A spin glass with unequal bonds on the honeycomb lattice, repeating every 24 sites

The infinite honeycomb lattice consists of the integer points (x, y) with x − y not divisible by 3, with metric R² = x² + xy + y². Spins σ = ±1 have H = −Σ J σσ′, with bonds on the pairs at R² = 1. The couplings have periods (4,4) and (−3,6). A cell's sites are a (1,0), b (0,1), c (2,1), d (0,2), e (1,2), f (3,2), g (−1,3), h (1,3), i (2,3), j (4,3), k (−1,4), l (0,4), m (2,4), n (3,4), o (−2,5), p (0,5), q (1,5), r (3,5), s (−1,6), t (1,6), u (2,6), v (0,7), w (2,7), x (1,8). Two letters name a bond, which may cross into the next cell. Unless listed, J = 1.

Sample 1: J = −1 on jx, kl, ko; J = −2 on ab; J = 2 on ce, fx, hl, mn, tu, tv; J = −3 on br; J = 3 on eh, fv, hi, nr, ps, qt, wx.
Sample 2: J = −1 on br, dg, fv; J = −2 on bd, cv, hi, ko; J = 2 on de, fi, gw, im, mn, nr, uw; J = −3 on ab; J = 3 on ao, eh, kl, tu.
Sample 3: J = −1 on ab, cs, de, dg, gk, jx, kl, lp, mn, tv; J = −2 on bd; J = 2 on fv, hi, tu; J = −3 on ce, gw; J = 3 on ao, br, hl, im, mq.
Sample 4: J = −1 on gk, hi, im, jn, tv, uw, wx; J = 2 on ab, cs, kl, qt, ru, tu; J = −3 on fi, mn; J = 3 on br, de, hl, jo, lp.

Bound each sample's ground-state energy per cell, E₀, over all configurations of the infinite lattice.

Per cell, E = −S + 2W, where S is the sum of the strengths |J|, and W is that sum over the broken (positive) terms. A loop with a negative product of J is frustrated: it must break a bond. If such loops are weighted so that those through each term add to at most its strength, their total weight is at most W. Those tried here repeat no letter, and loops must close in the infinite lattice.

Sample 1 has S = 59. Its shortest candidates have 6 terms (abdecs, bdgwur, dehlkg, fimnjx), and the best weights give W ≥ 5/2. Breaking fi in every cell and bd, de, dg in 1/2 of the cells would pay for these, but gives cehimnjxfv no break. Allowing up to 10, 12 terms (22, 38 candidates) gives 17/6, 3.
The certificate puts weight 1 on abdecs, abrnmifxwgko, cehlpqmnjxfv. So E₀ ≥ −59 + 2·3 = −53.
Setting σ = +1 only on b, k breaks bd, gk, jx, so W = 3 and E₀ = −53. The shortest loops proved 83% of W. A ground state can break terms with spare strength only at zero density, and here these are br, dg, eh, fv, hi, hl, jo, kl, nr, ps, qt, ru, tu, tv, uw, wx.

Sample 2 has S = 57. Its shortest candidates have 6 terms (aoklps, bdgwur, cehifv, cspqtv, dehlkg, fvtuwx, gkojxw, himqpl), and the best weights give W ≥ 9/2. Breaking ce, dg, wx in every cell and lp, pq, ps in 1/2 of the cells would pay for these, but gives abdehifvcs no break. Allowing up to 10, 12 terms (24, 36 candidates) gives 9/2, 5.
The certificate puts weight 1 on bdgwur, cehifv, gkojxw; 1/2 on aoklps, cspqtv, himqpl, aoklhimqtvcs. So E₀ ≥ −57 + 2·5 = −47.
Setting σ = +1 only on a, c, d, e, h, o, s breaks br, fv, hl, jo, ps, so W = 5 and E₀ = −47. The shortest loops proved 90% of W. Strength is spare on ab, ao, bd, de, eh, fi, fx, im, jn, kl, mn, nr, tu, uw.

Sample 3 has S = 54. Its shortest candidates have 6 terms (abdecs, abrnjo, bdgwur, cehifv, fvtuwx, gkojxw, himqpl, mnrutq), and the best weights give W ≥ 5.
The certificate puts weight 1 on abdecs, cehifv, gkojxw, himqpl, mnrutq. So E₀ ≥ −54 + 2·5 = −44.
Setting σ = −1 only on a, b, e, g, h, j, l, n, r, v, x, and reversing all spins with each step of (−3,6), breaks ab, hi, ru, wx, so W = 5 and E₀ = −44. Strength is spare on ao, bd, br, ce, dg, fv, fx, gw, hl, im, jn, kl, mq, ps, tu, tv, uw.

Sample 4 has S = 56. Its shortest candidates have 6 terms (abrnjo, bdgwur, cspqtv, dehlkg, fvtuwx, mnrutq), and the best weights give W ≥ 3.
The certificate puts weight 1 on abrnjo, dehlkg, fvtuwx. So E₀ ≥ −56 + 2·3 = −50.
Setting σ = +1 only on g, i, n, w breaks dg, nr, tv, so W = 3 and E₀ = −50.

All this took 0.3 s.